Moment hierarchy for a compass-type model on the triangle-decorated square lattice, K = (1, 1, 1)

Spins 1/2 with Pauli matrices σ = (X, Y, Z) sit on the infinite square lattice with an extra site joined to both ends of every bond. Its 2D cell has three sites (A, B1, B2), and A(1,0) is A shifted by (1,0) cells. Each cell's six bonds form three symmetry classes:
class 1, K₁ = 1: x-bond A–A(1,0); y-bond A–A(0,1) (original bonds, making a connected net)
class 2, K₂ = 1: x-bond A–B2(0,−1); y-bond A–B1 (making three-site paths)
class 3, K₃ = 1: x-bond A–B1(−1,0); y-bond A–B2 (making three-site paths)
H = Σ K σᵞᵢσᵞⱼ counts each bond once. Here γ is the bond's own axis. Bound the ground-state energy per site, e.

Bounds and proved ranges are rounded outwards (lower ends down, upper ends up). Gaps and percentages come from the printed numbers.

Let k₁, k₂, k₃ be the means of ⟨σᵞσᵞ⟩ over each class. Then e = (2/3)k₁ + (2/3)k₂ + (2/3)k₃. A symmetry that permutes the bonds' axes permutes X, Y and Z with them, by a rotation that includes time reversal if the permutation is odd. Squares give a first bound. Products are symmetrized, so that anticommuting strings cancel, and a string outside H is bounded by ±1.
Call A site 0 and A(1,0), A(−1,0), A(0,1), A(0,−1), B2(0,−1), B1, B1(−1,0), B2 sites 1 to 8, with T₁ = X₀X₁+X₀X₂+Y₀Y₃+Y₀Y₄, T₂ = X₀X₅+Y₀Y₆ and T₃ = X₀X₇+Y₀Y₈. For V = 4.5 + 0.6 T₁ + T₂ + T₃,
  0 ≤ V² = 20.25 + 5.4 T₁ + 9T₂ + 9T₃ + 0.36 T₁² + 1.2 T₁T₂ + 1.2 T₁T₃ + T₂² + 2T₂T₃ + T₃².
On average T₁ = 4k₁, T₂ = 2k₂, T₃ = 2k₃, T₁² ≤ 8, T₁T₂ ≤ 4, T₁T₃ ≤ 4, T₂² = 2, T₂T₃ ≤ 2 and T₃² = 2, so 21.6 k₁ + 18k₂ + 18k₃ ≥ −40.73.
Call B1 site 0 and A, A(1,0) sites 1 to 2, with T₁ = Y₀Y₁ and T₂ = X₀X₂. For V = 1.4 + T₁ + T₂,
  0 ≤ V² = 1.96 + 2.8 T₁ + 2.8 T₂ + T₁² + 2T₁T₂ + T₂².
On average T₁ = k₂, T₂ = k₃, T₁² = 1, T₁T₂ = 0 and T₂² = 1, so 2.8 k₂ + 2.8 k₃ ≥ −3.96.
Multiplying by 0.03086 and 0.03968 and adding gives e ≥ −1.41407 + R, with the remainder R = 0.0001 k₁ + 0.00009 k₂ + 0.00009 k₃ (rounded away from zero). Since k₁ ≥ −1, k₂ ≥ −1 and k₃ ≥ −1, R ≥ −0.00028. So e ≥ −1.4144.

Any state bounds e from above. These repeat a unit along the given cell vectors, perhaps with commuting or disjoint gates on top, so that interval arithmetic can evaluate them on the infinite lattice.
optimized unit | repeated by | e ≤
six unentangled spins | (1,1) (1,−1) | −1 + 10⁻⁶
six spins with 12 commuting gates exp(−iθSᶻSᶻ), one a bond, in local axes | (1,1) (1,−1) | −1.0869
one 16-site and two 1-site clusters | (2,0) (0,3) | −1.0681
one 12-site cluster joined by two 4-site gates | (2,0) (1,−2) | −1.0939

The matrix ⟨P†Q⟩ over any list of operators is positive semidefinite in every state. A ground state averaged over symmetries keeps its energy, so entries can be equated under translations and 2 point operations, and many vanish or coincide by spin symmetries and time reversal. Optimizing over the remaining entries, or moments, is a semidefinite program, whose dual certificate is verified in interval arithmetic. Lists are centred on A and B1, with 1 included, and reach is the sum of an operator's sites' distances from the centre, in bonds. For example, with A, A(1,0), A(0,1), B2(0,−1) as sites 0 to 3, the matrix's real part includes
P \ Q | X₀ | X₁ | X₃ | iZ₀Y₂
X₀ | 1 | k₁ | k₂ | k₁
X₁ | k₁ | 1 | ⟨X₁X₃⟩ | 0
X₃ | k₂ | ⟨X₁X₃⟩ | 1 | 0
iZ₀Y₂ | k₁ | 0 | 0 | 1

rung | operators added (how many at each centre) | moments | e ≥ | relative gap to −1.0939 | uncertified k₁, k₂, k₃ | seconds
1 | X, Y, Z to reach 1 (27+9); H's own bond strings to reach 1 (8+2) | 14 | −1.4143 | 29% | −0.71, −0.71, −0.71 | <0.1
2 | X, Y, Z to reach 2 (87+45); H's own bond strings to reach 4 (48+23) | 231 | −1.4143 | 29% | −0.71, −0.71, −0.71 | <0.1
3 | other Pauli strings on bonds to reach 2 (96+24) | 390 | −1.1609 | 6.1% | −0.54, −0.62, −0.59 | 0.1
4 | products of spins two steps apart to reach 2 (396+108) | 1292 | −1.1513 | 5.2% | −0.53, −0.61, −0.59 | 1
5 | three-spin products to reach 2 (756+27) | 1292 | −1.1416 | 4.4% | −0.54, −0.59, −0.58 | 1
6 | X, Y, Z to reach 4 (315+237); other Pauli strings on bonds to reach 4 (384+184); products of spins two steps apart to reach 3 (684+216); three-spin products to reach 3 (1404+351) | 4450 | −1.1228 | 2.6% | −0.52, −0.58, −0.58 | 30
Three-spin products live on connected triples.

Starting from rung 5's −1.1416, each group of operators is either dropped or extended by one shell, and the extensions' gains were used to choose rung 6:
operators | e ≥ if dropped | next reach (how many) | moments | e ≥ if extended
X, Y, Z | −1.1416 | 3 (183+123) | 1835 | −1.1333
H's own bond strings | −1.1449 | 5 (88+55) | 2006 | −1.1377
other Pauli strings on bonds | −1.1439 | 3 (288+120) | 1768 | −1.1335
products of spins two steps apart | −1.1472 | 3 (684+216) | 2242 | −1.1345
three-spin products | −1.1513 | 3 (1404+351) | 1742 | −1.1309
Dropping three-spin products costs most, 0.0097 or 20% of that rung's gap. Of the extensions that were run, that of three-spin products gains most, 0.0107 or 22% of that rung's gap. Adding other Pauli strings on bonds gained 0.2534 at first, but only 0.0023 of that is lost by dropping them now.

Rung 6 raises the −1.4144 worked out above to −1.1228, with a separate certificate that isn't printed. So −1.1228 ≤ e ≤ −1.0939, which is 0.0939 to 0.1228 below the unentangled state's −1. Diagonalizing 15 sites with periods (2,−1) (1,2) gives an uncertified −1.0141, which the upper bound rules out for the infinite lattice. Minimizing and maximizing a mean under rung 5 and e ≤ −1.0939 bounds it too.
symmetry-averaged mean | rung 6, uncertified | best trial state | proved range
k₁ | −0.517 | −0.504 | −0.594 to −0.411
k₂ | −0.585 | −0.567 | −0.674 to −0.446
k₃ | −0.582 | −0.569 | −0.670 to −0.440

At other values of K₂, rung 5 and a state with commuting gates, its repeating unit and angles chosen afresh for each row, give these bounds, beside the rung's uncertified means:
K₂ | e ≥ | e ≤ | relative gap | k₁ | k₂ | k₃
0.25 | −0.8707 | −0.8409 | 3.5% | −0.55 | −0.44 | −0.64
0.5 | −0.9529 | −0.9080 | 4.9% | −0.55 | −0.53 | −0.62
0.75 | −1.0447 | −0.9954 | 5.0% | −0.54 | −0.57 | −0.60
1.25 | −1.2419 | −1.1818 | 5.1% | −0.53 | −0.61 | −0.57
1.5 | −1.3446 | −1.2796 | 5.1% | −0.52 | −0.62 | −0.56
2 | −1.5558 | −1.4822 | 5.0% | −0.51 | −0.64 | −0.54